An off-centre donor in a parabolic dot and a magnetic field

The confinement has ω_x = 0.5, ω_y = 0.5 and ω_z = 0.5, and B = 1 lies along z. In effective atomic units and without spin, H = ½(p + A)² + 0.125x² + 0.125y² + 0.125(z − 2)² − 1/r, with A = (−½y, ½x, 0). Enclose E, the lowest level with L_z = m = −1, in the 3D continuum.

Bounds, including intermediate ones, are rounded outwards (lower ones down, upper ones up). Gaps and percentages come from the printed numbers.

In this sector H = H₀ − 1/r with H₀ = ½p² + 0.25ρ² + 0.125z² − ½z, where ρ² = x² + y². Its transverse frequency is 0.7071. Its spectrum in the sector starts at E₀ = 2·0.7071 + 0.5·0.5 − 0.5 ≈ 1.164.

Dropping the harmonic terms leaves the Coulomb level n = 2, so E ≥ −1/8 − 0.5. By the diamagnetic inequality, 0.35(p + A)² − 1/r ≥ −0.5/0.7. The rest of H is at least 0.6114, so E ≥ −0.1029. The tangent 0.25ρ² ≥ 0.6314 − 0.39875/ρ² turns |m| = 1 into 0.45 and n into 1.45, so dropping the well in z, E ≥ −0.1065. Giving 0.17p² to the attraction puts its level n = 2 at −0.125/0.34. Then H₀ − 0.17p² starts at 1.6642·√0.66 − 0.5 ≥ 0.8520. Together, E ≥ 0.4843. From above, the trial function r e^(−λr) with nℓ = 2p has ⟨H⟩ = 0.5λ² − 0.5λ + 1.6875/λ², and λ = 1.5 gives E ≤ 1.125.

To prove E ≥ ε, show that H − ε has no negative eigenvalue. For a share t of the kinetic energy, write H − ε = [t(p² + λ²)/2 − 1/r] + W. The bracket is diagonal in the Sturmians, which are Coulomb functions with the common exponent λ and ⟨1/r⟩ = 1. Its entries are tλn − 1, with n = radial nodes + ℓ + 1, so only the first few are negative. If W ≥ 0, then W ≥ WP(PWP)⁻¹PW for any projector P (Aronszajn), and with P on a few Sturmians that leaves a finite matrix. For one function φ, with w = ⟨s, Wφ⟩ on each Sturmian s, the determinant changes sign, so that one negative eigenvalue is lifted, if ⟨φ, Wφ⟩ + Σw²/(tλn − 1) < 0. Sturmians left out of a table have w = 0.

Take t = 0.216, λ = 1.8 and ε = 0.622. Then H₀ − 0.108p² starts at 1.66421·√0.784 − 0.5 ≥ 0.97355. That is at least ε + tλ²/2 = 0.97192, so W ≥ 0. For the single Sturmian φ with nℓ = 2p,
  Wφ = [2.8224/r − 2.242 + 0.25ρ² + 0.125z² − ½z]φ.
The table has each operator's element between s and φ at λ = 1. By scaling, w is their sum with the weights −2.242/1.8 ≈ −1.2456, 0.25/1.8³ ≈ 0.042867, 0.125/1.8³ ≈ 0.021433 and −0.5/1.8² ≈ −0.15432, plus 2.8224 for s = φ.
s (nℓ) | overlap | ρ² | z² | z | w | tλn − 1 | w²/(tλn − 1)
2p | 2 | 12 | 3 | 0 | 0.9099 | −0.2224 | −3.723
3p | −1 | −18 | −9/2 | 0 | 0.3775 | 0.1664 | 0.8564
3d | 0 | 0 | 0 | 3 | −0.4630 | 0.1664 | 1.288
4p | 0 | 18√10/5 | 9√10/10 | 0 | 0.5490 | 0.5552 | 0.5429
4d | 0 | 0 | 0 | −√6/2 | 0.1890 | 0.5552 | 0.06434
4f | 0 | −8√15/5 | 8√15/5 | 0 | −0.1328 | 0.5552 | 0.03176
5p | 0 | −6√5/5 | −3√5/10 | 0 | −0.1294 | 0.944 | 0.01774
5f | 0 | 2√30/5 | −2√30/5 | 0 | 0.04696 | 0.944 | 0.0023
The last column and ⟨φ, Wφ⟩ = 0.9099 add up to −0.0097 < 0. That lifts the bracket's only negative entry, so E ≥ 0.622.

Now P takes all Sturmians with n ≤ N. The upper bound is Rayleigh–Ritz's in the same shells, with its own λ, and both are checked in interval arithmetic.
N | functions | λ | t | lower | upper | gap/binding | seconds, given λ
2 | 1 | 1.7 | 0.231 | 0.625 | 1.13 | 1.1 | 0.01
3 | 3 | 2.2 | 0.154 | 0.657 | 0.91 | 0.54 | 0.01
4 | 6 | 1.8 | 0.194 | 0.678 | 0.786 | 0.23 | 0.01
6 | 15 | 2 | 0.1637 | 0.6941 | 0.711 | 0.036 | 0.02
8 | 28 | 2.5 | 0.1172 | 0.69703 | 0.6989 | 0.0040 | 0.02
11 | 55 | 3 | 0.08722 | 0.697491 | 0.697539 | 1.0e-4 | 0.04
15 | 105 | 3 | 0.08721 | 0.6975047 | 0.69750631 | 3.4e-6 | 0.09
21 | 210 | 4 | 0.052 | 0.69750617405 | 0.69750617470 | 1.4e-9 | 0.07
With E₀ ≈ 1.164213562373, the binding energy obeys 0.46670738767 ≤ E₀ − E ≤ 0.46670738833, and relative gaps use its lower end. The earlier lower bounds fall short of the best upper one by 283% (free atom), 172% (diamagnetic inequality), 172% (tangent), 46% (shared kinetic energy) and 16% (one-function projection).

Keeping only the lowest angular momenta, at N = 11 and the same λ, with t searched afresh:
max ℓ | its weight in ψ at N = 21 (uncertified) | lower | upper
1 | 0.5462 | 0.55 | 1.03
2 | 0.2951 | 0.661 | 0.84
3 | 0.1129 | 0.6903 | 0.751
4 | 0.0341 | 0.6959 | 0.717
5 | 0.0089 | 0.69722 | 0.7034

The best Ritz function's moments (uncertified), with the first trial's in brackets, are ⟨1/r⟩ ≈ 0.525 (0.750), ⟨ρ²⟩ ≈ 2.54 (2.67), ⟨z²⟩ ≈ 3.01 (0.667) and ⟨z⟩ ≈ 1.42 (0).

Other levels, bounded the same way:
sector | level | lower | upper | level − E ≥ | ≤
m = 0 | 1 | 0.21623 | 0.21624 | −0.48128 | −0.48126
m = −2 | 1 | 0.98019 | 0.98020 | 0.28268 | 0.28270
m = −3 | 1 | 1.23022 | 1.23025 | 0.53271 | 0.53275

The sector's lowest level of H + gz is concave in g, and its slope is the mean ⟨z⟩. So the chords between lower bounds at ±g and E ≤ 0.69750617470 enclose that mean.
g | lower at g | lower at −g | mean ≥ | ≤
0.1 | 0.82016598866 | 0.53475260538 | 1.22 | 1.63
0.01 | 0.71147560461 | 0.68313524587 | 1.396 | 1.438
0.002 | 0.70033198138 | 0.69466430661 | 1.4129 | 1.4210